Eight impenetrable particles of unequal masses

Point particles of masses 3, 3, 3, 3, 2, 6, 3 and 3 keep that order in a hard box of length 1. H = −Σ(1/mᵢ)∂ᵢ², and ψ vanishes at every contact, so this is a billiard in an 8-simplex. Bound its ground energy E, in units of π².

Bounds are rounded outwards (lower ones down, upper ones up). Percentages come from the printed bounds.

Equal masses m are free fermions with E = 204/m, and adding mass lowers E, so 34 ≤ E ≤ 102.

Let s₀, …, s₈ be the gaps. Their product φ is positive, and its local energy Hφ/φ, whose minimum is a lower bound (Barta), is 2/(3s₀s₁) + 2/(3s₁s₂) + 2/(3s₂s₃) + 2/(3s₃s₄) + 1/(s₄s₅) + 1/(3s₅s₆) + 2/(3s₆s₇) + 2/(3s₇s₈). Apply AM–GM with the weights (8, 5, 6, 5, 8, 4, 6, 8)/50. The resulting monomial is least at s = (8, 13, 11, 11, 13, 12, 10, 14, 8)/100, so π²E ≥ 8×50³/(8¹⁶·10¹⁰·11²²·12¹²·13²⁶·14¹⁴·15¹⁰·16⁸·18¹²·24²⁰)^(1/50), or E ≥ 41.50.

Dropping the kinetic energy of every (k + 1)-th particle turns it into a wall that may stand anywhere. A block between walls costs e/length², and by Hölder the blocks together cost at least (Σ∛e)³. Unequal blocks are triangles and tetrahedra, certified by finite elements. Their e and all cube roots are rounded down.

k | frozen particles | blocks' masses and e | cost
1 | 1, 3, 5, 7 | (3) 1/3; (3) 1/3; (6) 1/6; (3) 1/3 | (0.693 + 0.693 + 0.550 + 0.693)³ ≥ 18.17
1 | 2, 4, 6, 8 | (3) 1/3; (3) 1/3; (2) 1/2; (3) 1/3 | (0.693 + 0.693 + 0.793 + 0.693)³ ≥ 23.68
2 | 1, 4, 7 | (3, 3) 5/3; (2, 6) 1.555; (3) 1/3 | (1.185 + 1.158 + 0.693)³ ≥ 27.98
2 | 2, 5, 8 | (3) 1/3; (3, 3) 5/3; (6, 3) 1.214 | (0.693 + 1.185 + 1.066)³ ≥ 25.51
2 | 3, 6 | (3, 3) 5/3; (3, 2) 2.062; (3, 3) 5/3 | (1.185 + 1.272 + 1.185)³ ≥ 48.30
3 | 1, 5 | (3, 3, 3) 14/3; (6, 3, 3) 3.752 | (1.671 + 1.553)³ ≥ 33.51
3 | 2, 6 | (3) 1/3; (3, 3, 2) 5.427; (3, 3) 5/3 | (0.693 + 1.757 + 1.185)³ ≥ 48.03
3 | 3, 7 | (3, 3) 5/3; (3, 2, 6) 4.358; (3) 1/3 | (1.185 + 1.633 + 0.693)³ ≥ 43.28
3 | 4, 8 | (3, 3, 3) 14/3; (2, 6, 3) 4.622 | (1.671 + 1.665)³ ≥ 37.12

Each particle moves in k of its k + 1 rows, so E ≥ 18.17 + 23.68 ≥ 41.85, E ≥ (27.98 + 25.51 + 48.30)/2 ≥ 50.89 and E ≥ (33.51 + 48.03 + 43.28 + 37.12)/3 ≥ 53.98. From above, try Πsᵃ, with a power a for each gap.

gap | adjacent Σ1/m | a | Σ(1/m)/(2a − 1) | mean s
s₀ | 1/3 | 5/4 | 2/9 | 3.5/35.5 = 0.099
s₁ | 1/3 + 1/3 = 2/3 | 3/2 | 1/3 | 4/35.5 = 0.113
s₂ | 1/3 + 1/3 = 2/3 | 3/2 | 1/3 | 4/35.5 = 0.113
s₃ | 1/3 + 1/3 = 2/3 | 3/2 | 1/3 | 4/35.5 = 0.113
s₄ | 1/3 + 1/2 = 5/6 | 7/4 | 1/3 | 4.5/35.5 = 0.127
s₅ | 1/2 + 1/6 = 2/3 | 3/2 | 1/3 | 4/35.5 = 0.113
s₆ | 1/6 + 1/3 = 1/2 | 3/2 | 1/4 | 4/35.5 = 0.113
s₇ | 1/3 + 1/3 = 2/3 | 3/2 | 1/3 | 4/35.5 = 0.113
s₈ | 1/3 | 5/4 | 2/9 | 3.5/35.5 = 0.099

With Σ(2a + 1) = 35.5 and the fourth column's sum, Dirichlet's integral gives π²E ≤ 34.5×33.5×(97/36)/4. A polynomial factor improves on it:

degree | terms | E ≤ | excess over 53.98 | time
0 | 1 | 78.89 | 46% | 6 ms
1 | 9 | 78.42 | 45% | 7 ms
2 | 45 | 72.71 | 35% | 10 ms
3 | 165 | 71.37 | 32% | 50 ms

So 53.98 ≤ E ≤ 71.37, where the lower bound is that of k = 3. The last trial state has the mean gaps (0.092, 0.116, 0.117, 0.118, 0.127, 0.117, 0.106, 0.115, 0.092).